Sums of squares for a spin-½ chain with XIX, XZ and ZX terms

Each site n ∈ ℤ has a spin ½, with Pauli matrices Xₙ, Yₙ, Zₙ, and

H = Σₙ [XₙXₙ₊₂ − 1.5 (XₙZₙ₊₁ + ZₙXₙ₊₁)].

Bound the ground-state energy per site, e, by writing H as a constant plus squares.

Bounds are rounded outwards (lower ones down, upper ones up), but values after ≈ are rounded to the nearest. Gaps come from the printed numbers.

Term by term, e ≥ −4. Anticommuting terms do better, with a term shared among its translates where that helps: (−0.75X₁Z₂ − 0.75X₂Z₃)² = 1.125 and (X₁X₃ − 1.5Z₁X₂)² = 3.25, so e ≥ −√1.125 − √3.25 ≥ −2.864.

A square A†A has a nonnegative mean, and a Pauli string's lies in [−1, 1]. Write ≃ for equality once summed over translates.
A = 11 − 6X₁Z₂ − Y₁Y₂ − 2Z₁X₂ − 2X₂Z₃ − Y₂Y₃ − 5Z₂X₃ + 3X₁X₃ has A†A = 201 − 158X₁Z₂ + 2Y₁Y₂ − 32Z₁X₂ − 34X₂Z₃ − 2Y₂Y₃ − 142Z₂X₃ + 126X₁X₃ + 2Y₁Y₃ + 8Z₁Z₃ ≃ 201 − 192X₁Z₂ − 174Z₁X₂ + 126X₁X₃ + 2Y₁Y₃ + 8Z₁Z₃.
The summand of H is then ≃ (1/128) A†A − 201/128 − (9/64) Z₁X₂ + (1/64) X₁X₃ − (1/64) Y₁Y₃ − (1/16) Z₁Z₃, so e ≥ −201/128 − 9/64 − 1/64 − 1/64 − 1/16 = −231/128 ≈ −1.8047.

A better choice:
B = 4 − 4X₁Z₂ − X₂Z₃ + Y₂Y₃ − 4Z₂X₃ + 4X₁X₃ has B†B = 66 − 64X₁Z₂ − 16X₂Z₃ + 16Y₂Y₃ − 66Z₂X₃ + 64X₁X₃ ≃ 66 − 80X₁Z₂ + 16Y₁Y₂ − 66Z₁X₂ + 64X₁X₃.
C = 3X₂Z₃ − 3Y₂Y₃ + 3X₃Z₄ − 3Z₃X₄ + 2Y₁Y₃ − 2X₃X₅ has C†C = 44 − 12Y₁Y₂ − 18Z₂X₃ − 18Y₃Y₄ − 12Z₄X₅ − 18X₂X₄ ≃ 44 − 30Y₁Y₂ − 30Z₁X₂ − 18X₁X₃.
The summand of H is then ≃ 0.0183 B†B + 0.0097 C†C − 1.6346 − 0.036 X₁Z₂ − 0.0018 Y₁Y₂ − 0.0012 Z₁X₂ + 0.0034 X₁X₃, so e ≥ −1.6346 − 0.036 − 0.0018 − 0.0012 − 0.0034 = −1.677.

Matrix-product states of bond dimension χ give e ≤ −1.536 (χ = 2), −1.577 (χ = 4) and −1.580 (χ = 8 to 32). From its unrounded means, the best has ⟨B†B⟩ = 1.02 and ⟨C†C⟩ = 6.0. With their weights these contribute 0.019 + 0.058 = 0.077 to its excess of about 0.097 over −1.677, and the leftover strings the rest. The best product state found has −1.081, which puts the correlation energy at about 0.499. Gaps to −1.580 below are fractions of that.

A semidefinite program finds the best squares built from all strings, of limited length, in a window of sites, with leftover terms of H bounded by their size:

most factors | most sites spanned | window | strings | e ≥ | gap | time
1 | 1 | 4 | 13 | −2.12501 | 109% | 0.02 s
1 | 1 | 12 | 37 | −2.12501 | 109% | 0.01 s
2 | 2 | 4 | 40 | −1.813 | 47% | 0.02 s
2 | 2 | 10 | 112 | −1.806 | 45% | 0.04 s
2 | 3 | 6 | 100 | −1.629 | 9.8% | 0.04 s
3 | 3 | 4 | 112 | −1.680 | 20% | 0.03 s
3 | 3 | 6 | 208 | −1.626 | 9.2% | 0.1 s
2 | 3 | 10 | 184 | −1.608 | 5.6% | 0.2 s
3 | 3 | 8 | 304 | −1.607 | 5.4% | 0.6 s
3 | 3 | 12 | 496 | −1.594 | 2.8% | 4 s
3 | 4 | 6 | 397 | −1.626 | 9.2% | 0.4 s
4 | 4 | 6 | 640 | −1.626 | 9.2% | 2 s

So −1.594 ≤ e ≤ −1.580. The lower bound comes from the row (3, 3, 12), by a separate certificate that is not printed. The row (2, 3, 10) falls from −1.608 to −1.619 when the squares may not use the identity anywhere, −1.619 without XₙZₙ₊₁, −1.619 without ZₙXₙ₊₁, −1.619 without XₙXₙ₊₂, −1.616 without Zₙ, −1.616 without Xₙ, −1.612 without ZₙYₙ₊₁ and −1.612 without YₙZₙ₊₁. Other strings, which it uses no more than these, were not tested.

uncertified mean | best row's optimum | trial state
XₙXₙ₊₂ | 0.253 | 0.239
XₙZₙ₊₁ | 0.615 | 0.607
ZₙXₙ₊₁ | 0.615 | 0.607
YₙYₙ₊₁ | 0.528 | 0.518